Li₄¹¹⁺ as a rhombus: a lower bound from the local energy of a combination of Slater functions

An electron moves around these fixed nuclei, with positions (x, y, z) in bohr:
  1: charge 3 at (1.04, 0, 0)
  2: charge 3 at (−1.04, 0, 0)
  3: charge 3 at (0, 0.6, 0)
  4: charge 3 at (0, −0.6, 0)
E is the ground-state energy. In atomic units, without the constant repulsion between the nuclei, H = −∇²/2 + V, where V is the sum over the nuclei of −(charge)/(distance from the nucleus). Write Δ for ∇².
A variational calculation with many Gaussians gives E ≈ −13.03 (computed). The task is to prove a lower bound without a basis set.

Terms that are alike share a coefficient, and are written as sums:
  Σ is over all the nuclei
  Σ_A is over nuclei 1 and 2
  Σ_B is over nuclei 3 and 4
  Σ_K is over the pairs (1, 3), (1, 4), (2, 3) and (2, 4), 1.2 apart
  Σ_L is over the pair (3, 4), 1.2 apart
  Σ_T is over the triples (1, 3, 4) and (2, 3, 4)
Inside a sum, a, b and d are the electron's distances from the first, second and third nucleus. So |∇a| = 1 and Δa = 2/a, and c = ∇a·∇b is the cosine of the angle between the directions to the two nuclei. Also r² = x² + y² + z².

For a positive function P, which may have cusps but no kink across a surface, the local energy of φ = P is
  W = Hφ/φ = V − ΔP/(2P).
For any state ψ, integration by parts gives ⟨ψ|H − W|ψ⟩ = ∫|∇ψ − ψ∇φ/φ|²/2 ≥ 0, so E ≥ inf W (Barta's inequality). If P is a linear combination of fixed functions, W ≥ a given bound is one linear constraint on the coefficients for each point, so the best bound comes from linear programs, and needs no integrals. Only a few constraints are active. Adding a multiple of f to P changes W at the rate ((V − W)f − Δf/2)/P. The sum of these rates, weighted by the active constraints' Lagrange multipliers, is the rate at which the best bound starts to change, so it gives the coefficient's sign. The exception is an f that outgrows P far away, as a negative coefficient would then make P negative. Limits are for ε → 0⁺. Where W diverges, the constraint is that its leading coefficient is not negative, and the rates are those of that coefficient. The rates use the printed coefficients. Multipliers and optimized values are only computed. The multipliers add up to 1, apart from those where W diverges, and negligible ones are left out. “Proved” means that P > 0 and W ≥ the bound were verified for all configurations by interval arithmetic on boxes, with 1/r as a coordinate far away, and with each pole bounded through its coefficient. Proved bounds are rounded down, and the gaps and their percentages come from the bounds and E as printed.

Far away, W tends to −k²/2 if P falls off as exp(−kr), so the bound can only approach E if k ≤ √(−2E) ≈ 5.10. Start with equal orbitals on all the nuclei, P = Σ(exp(−4.5a)). At a nucleus, W has a pole with coefficient 4.5/P minus the charge. For one nucleus of each kind:
  nucleus 1: P ≈ 1.009, coefficient 1.460
  nucleus 3: P ≈ 1.014, coefficient 1.438
No pole is negative, and E ≥ −18.9 is proved, which leaves a gap of 5.9 to the computed E. W is lowest at (0.27, 0, 0), 0.66 from nuclei 3 and 4, which is constraint (1).

Each new term comes from a scan of simple ones, with exponents and constants sized from the variational calculation. Every candidate in turn is added, with all the coefficients roughly optimized, and is set aside if that fails or makes them very large. One of the rest is picked by how close its bound comes to the computed E, with a penalty for a long formula. The other candidates shown are sampled afterwards, favouring those that gain, but leaving out any that beat it or nearly tie. Pairs of the candidates shown are tried too, though some may be skipped. A pair is kept only if it looks clearly better than those tried that include the term picked and have no tiny coefficient. The search also tries dropping a term that it added earlier. These tries are reported only when they are adopted.

Round 1. About 70 candidates are tried for a term βf, including these:
  f = exp(−4.5√(0.5 + r²)), Δf = (20.25r²/(0.5 + r²) + 4.5r²/((0.5 + r²)√(0.5 + r²)) − 13.5/√(0.5 + r²)) exp(−4.5√(0.5 + r²)).
  f = Σ_T(exp(−1.5a − 1.5b − 1.5d)).
  f = Σ_B(a exp(−6a)), Δf = Σ_B((2/a − 24 + 36a) exp(−6a)).
  f = Σ_K((b − a) exp(−4.5b)), Δf = Σ_K((−2/a + 2/b − 18 + 9a/b − 20.25a + 20.25b + 9c) exp(−4.5b)).
  f = Σ_A(a exp(−15a)), Δf = Σ_A((2/a − 60 + 225a) exp(−15a)).
With all the coefficients optimized again:
  f | rate at (1) | best β | bound
  exp(−4.5√(0.5 + r²)) | 2.6 | 15 | −15.6
  Σ_T(exp(−1.5a − 1.5b − 1.5d)) | 4.0 | 6.3 | −14.2
  Σ_B(a exp(−6a)) | 0.28 | 1.5 | −18.7
  Σ_K((b − a) exp(−4.5b)) | 5.9 | 0.26 | −17.3
  Σ_A(a exp(−15a)) | −0.0039 | no gain (meaning under about 1% of what is left to gain)
Keep Σ_T(exp(−1.5a − 1.5b − 1.5d)), so that P = Σ(exp(−4.5a)) + β Σ_T(exp(−1.5a − 1.5b − 1.5d)).
With β = 6, E ≥ −14.26 is proved, which leaves a gap of 1.2.
At the optimum, the active constraints are:
  (1) (0, 0.65, 0.47), 0.47 from nucleus 3: multiplier 0.8
  (2) (0.48, 0.79, 0), 0.52 from nucleus 3: multiplier 0.2

Round 2. About 70 candidates are tried for a term γf, including these:
  f = Σ_B(a exp(−6a)).
  f = Σ_B(a exp(−4.5a)), Δf = Σ_B((2/a − 18 + 20.25a) exp(−4.5a)). It outgrows P far away, so γ ≥ 0.
  f = Σ_K(exp(−0.9a − 3.6b)), Δf = Σ_K((−1.8/a − 7.2/b + 0.81(17 + 8c)) exp(−0.9a − 3.6b)).
  f = Σ_L((a + b)² exp(−2.25a − 2.25b)), Δf = Σ_L((4(a + b)/a − 4.5(a + b)²/a + 4(a + b)/b − 4.5(a + b)²/b + 4(1 + c) − 18(1 + c)(a + b) + 10.125(1 + c)(a + b)²) exp(−2.25a − 2.25b)). It outgrows P far away, so γ ≥ 0.
  f = exp(−4.5√(0.2 + r²)), Δf = (20.25r²/(0.2 + r²) + 4.5r²/((0.2 + r²)√(0.2 + r²)) − 13.5/√(0.2 + r²)) exp(−4.5√(0.2 + r²)).
With all the coefficients optimized again:
  f | rates at (1), (2) | weighted sum | best γ | bound
  Σ_B(a exp(−6a)) | 0.45, 0.33 | 0.43 | 0.75 | −14.04
  Σ_B(a exp(−4.5a)) | 1.3, 1.2 | 1.3 | 0.72 | −13.73
  Σ_K(exp(−0.9a − 3.6b)) | 0.46, 0.82 | 0.53 | 2.5 | −13.85
  Σ_L((a + b)² exp(−2.25a − 2.25b)) | 0.79, 0.67 | 0.77 | 0.79 | −13.92
  exp(−4.5√(0.2 + r²)) | −0.078, −0.088 | −0.08 | −0.61 | −14.20
Keep Σ_B(a exp(−4.5a)), so that P = Σ(exp(−4.5a)) + β Σ_T(exp(−1.5a − 1.5b − 1.5d)) + γ Σ_B(a exp(−4.5a)).
With γ = 0.7 and β = 8.8, E ≥ −13.74 is proved, which leaves a gap of 0.71.
At the optimum, the active constraints are:
  (1) (0.96, 0.59, 0), 0.60 from nucleus 1: multiplier 0.79
  (2) (0, 0.567, 0.199), 0.20 from nucleus 3: multiplier 0.21

Round 3. So far k = 4.5. Try other values in P = Σ(exp(−ka)) + β Σ_T(exp(−ka/3 − kb/3 − kd/3)) + γ Σ_B(a exp(−ka)), with k/3 rounded up to two digits, optimizing the coefficients for each:
  k = 3.6: −14.28
  k = 4: −13.70
  k = 4.4: −13.67
  k = 4.5: −13.73
  k = 4.7: −14.25
  k = 5.1: −15.36
Keep k = 4.4, so that P = Σ(exp(−4.4a)) + β Σ_T(exp(−1.5a − 1.5b − 1.5d)) + γ Σ_B(a exp(−4.4a)).
With γ = 0.6 and β = 8, E ≥ −13.69 is proved, which leaves a gap of 0.66.
At the optimum, the active constraints are:
  (1) (0.89, 0.59, 0), 0.61 from nucleus 1: multiplier 0.75
  (2) (0, 0.548, 0.188), 0.20 from nucleus 3: multiplier 0.25

Round 4. About 70 candidates are tried for a term δf, including these:
  f = Σ_K((a + b) exp(−2.2a − 2.2b)), Δf = Σ_K((2/a − 4.4(a + b)/a + 2/b − 4.4(a + b)/b − 8.8(1 + c) + 9.68(1 + c)(a + b)) exp(−2.2a − 2.2b)).
  f = Σ_K(exp(−4.4b)/(0.5 + a)), Δf = Σ_K((−8.8/(b(0.5 + a)) + 19.36/(0.5 + a) − 2/(a(0.5 + a)²) + 8.8c/(0.5 + a)² + 2/(0.5 + a)³) exp(−4.4b)).
  f = Σ_B(exp(−6a)), Δf = Σ_B((36 − 12/a) exp(−6a)).
  f = Σ_A(exp(−4.4a)/(2 + a)), Δf = Σ_A((−8.8/(a(2 + a)) + 19.36/(2 + a) − 2/(a(2 + a)²) + 8.8/(2 + a)² + 2/(2 + a)³) exp(−4.4a)).
  f = Σ_K(exp(−4.4b)/(2 + a)), Δf = Σ_K((−8.8/(b(2 + a)) + 19.36/(2 + a) − 2/(a(2 + a)²) + 8.8c/(2 + a)² + 2/(2 + a)³) exp(−4.4b)).
With all the coefficients optimized again:
  f | rates at (1), (2) | weighted sum | best δ | bound
  Σ_K((a + b) exp(−2.2a − 2.2b)) | 1.4, −0.69 | 0.88 | 0.28 | −13.53
  Σ_K(exp(−4.4b)/(0.5 + a)) | −0.34, 2.0 | 0.25 | 0.27 | −13.64
  Σ_B(exp(−6a)) | −0.23, 1.2 | 0.13 | 0.34 | −13.65
  Σ_A(exp(−4.4a)/(2 + a)) | −0.23, −0.065 | −0.19 | −1.1 | −13.44
  Σ_K(exp(−4.4b)/(2 + a)) | −0.19, 1.1 | 0.13 | 0.56 | −13.63
Keep Σ_A(exp(−4.4a)/(2 + a)), so that P = Σ(exp(−4.4a)) + β Σ_T(exp(−1.5a − 1.5b − 1.5d)) + γ Σ_B(a exp(−4.4a)) + δ Σ_A(exp(−4.4a)/(2 + a)).
With δ = −1.09, γ = 0.8 and β = 6.7, E ≥ −13.45 is proved, which leaves a gap of 0.42.
At the optimum, the active constraints are:
  (1) (0.89, 0.57, 0), 0.59 from nucleus 1: multiplier 0.66
  (2) (0, 0.49, 0.34), 0.36 from nucleus 3: multiplier 0.34
  (3) (ε, 0.6, 0), on nucleus 3: the coefficient of 1/ε in W, multiplier 0.25
  (4) (1.04 + ε, 0, 0), on nucleus 1: the coefficient of 1/ε in W, multiplier 0.17

Round 5. About 60 candidates are tried for a term ηf, including these:
  f = Σ_K(exp(−3a − 3b)), Δf = Σ_K((−6/a − 6/b + 18 + 18c) exp(−3a − 3b)).
  f = z² exp(−4.4√(0.5 + r²))/(0.5 + r²), Δf = (2/(0.5 + r²) − 30.8z²/((0.5 + r²)√(0.5 + r²)) − 14z²/(0.5 + r²)² + 19.36r²z²/(0.5 + r²)² + 22r²z²/((0.5 + r²)²√(0.5 + r²)) + 8r²z²/(0.5 + r²)³) exp(−4.4√(0.5 + r²)).
  f = Σ_L(exp(−3a − 3b)), Δf = Σ_L((−6/a − 6/b + 18 + 18c) exp(−3a − 3b)).
  f = Σ_A(a³ exp(−4.4a)), Δf = Σ_A((12a − 35.2a² + 19.36a³) exp(−4.4a)). It outgrows P far away, so η ≥ 0.
  f = Σ_T((a + b + d) exp(−1.5a − 1.5b − 1.5d)).
  f = Σ_K(exp(−4.4a − 2.2b)), Δf = Σ_K((−8.8/a − 4.4/b + 4.84(5 + 4c)) exp(−4.4a − 2.2b)).
With all the coefficients optimized again:
  f | rates at (1), (2), (3), (4) | weighted sum | best η | bound
  Σ_K(exp(−3a − 3b)) | 0.16, −0.11, −0.0033, −0.0013 | 0.067 | 0.22 | −13.43
  z² exp(−4.4√(0.5 + r²))/(0.5 + r²) | −0.013, 0.012, 0, 0 | −0.0045 | no gain
  Σ_L(exp(−3a − 3b)) | −0.036, −0.010, −0.000019, −0.0034 | −0.028 | −0.70 | −13.43
  Σ_A(a³ exp(−4.4a)) | 0.39, −0.060, −0.038, −0.0043 | 0.23 | 0.12 | −13.43
  Σ_T((a + b + d) exp(−1.5a − 1.5b − 1.5d)) | 0.47, 0.018, −0.18, −0.21 | 0.24 | 0.42 | −13.38
  Σ_K(exp(−4.4a − 2.2b)) | −0.0062, −0.078, −0.0075, 0.30 | 0.019 | no gain
Keep Σ_T((a + b + d) exp(−1.5a − 1.5b − 1.5d)), so that P = Σ(exp(−4.4a)) + β Σ_T(exp(−1.5a − 1.5b − 1.5d)) + γ Σ_B(a exp(−4.4a)) + δ Σ_A(exp(−4.4a)/(2 + a)) + η Σ_T((a + b + d) exp(−1.5a − 1.5b − 1.5d)).
With η = 0.4, δ = −1.1, γ = 0.8 and β = 5, E ≥ −13.4 is proved, which leaves a gap of 0.37.

Round 6. About 60 candidates are tried for a term ζf, including these:
  f = Σ_K(a exp(−4.4b)), Δf = Σ_K((2/a − 8.8a/b + 19.36a − 8.8c) exp(−4.4b)).
  f = Σ_L(b exp(−4.4a) + a exp(−4.4b)), Δf = Σ_L((2/b − 8.8b/a + 19.36b − 8.8c) exp(−4.4a) + (2/a − 8.8a/b + 19.36a − 8.8c) exp(−4.4b)).
  f = Σ_K(exp(−0.88a − 3.52b)), Δf = Σ_K((−1.76/a − 7.04/b + 0.7744(17 + 8c)) exp(−0.88a − 3.52b)).
  f = exp(−6√(0.2 + r²)), Δf = (36r²/(0.2 + r²) + 6r²/((0.2 + r²)√(0.2 + r²)) − 18/√(0.2 + r²)) exp(−6√(0.2 + r²)).
  f = Σ_B(a² exp(−15a)), Δf = Σ_B((6 − 90a + 225a²) exp(−15a)).
With all the coefficients optimized again:
  f | best ζ | bound
  Σ_K(a exp(−4.4b)) | −0.16 | −13.30
  Σ_L(b exp(−4.4a) + a exp(−4.4b)) | −0.11 | −13.32
  Σ_K(exp(−0.88a − 3.52b)) | no gain
  exp(−6√(0.2 + r²)) | −0.32 | −13.36
  Σ_B(a² exp(−15a)) | no gain
Keep Σ_K(a exp(−4.4b)), so that P = Σ(exp(−4.4a)) + β Σ_T(exp(−1.5a − 1.5b − 1.5d)) + γ Σ_B(a exp(−4.4a)) + δ Σ_A(exp(−4.4a)/(2 + a)) + η Σ_T((a + b + d) exp(−1.5a − 1.5b − 1.5d)) + ζ Σ_K(a exp(−4.4b)).
With ζ = −0.16, η = 0.6, δ = −1.25, γ = 0.5 and β = 2.01, E ≥ −13.32 is proved, which leaves a gap of 0.29.

So far, P = Σ(exp(−4.4a)) + 2.01 Σ_T(exp(−1.5a − 1.5b − 1.5d)) + 0.5 Σ_B(a exp(−4.4a)) − 1.25 Σ_A(exp(−4.4a)/(2 + a)) + 0.6 Σ_T((a + b + d) exp(−1.5a − 1.5b − 1.5d)) − 0.16 Σ_K(a exp(−4.4b))
gives E ≥ −13.32. The gap is 2.2% of the binding energy, −E.

The search went further. Those steps are left out, as each gained little or was not proved, but they did lead to a better bound. The best one proved is E ≥ −13.29, which leaves a gap of 0.26, and comes from
  P = Σ(exp(−4.4a)) + 4.35 Σ_T(exp(−1.5a − 1.5b − 1.5d)) + 0.63 Σ_B(a exp(−4.4a)) − Σ_A(exp(−4.4a)/(2 + a)) + 0.8 Σ_T((a + b + d) exp(−1.5a − 1.5b − 1.5d)) − 0.08 Σ_K(a exp(−4.4b)) + 1.3 Σ_L((a − b)² exp(−2.2a − 2.2b)).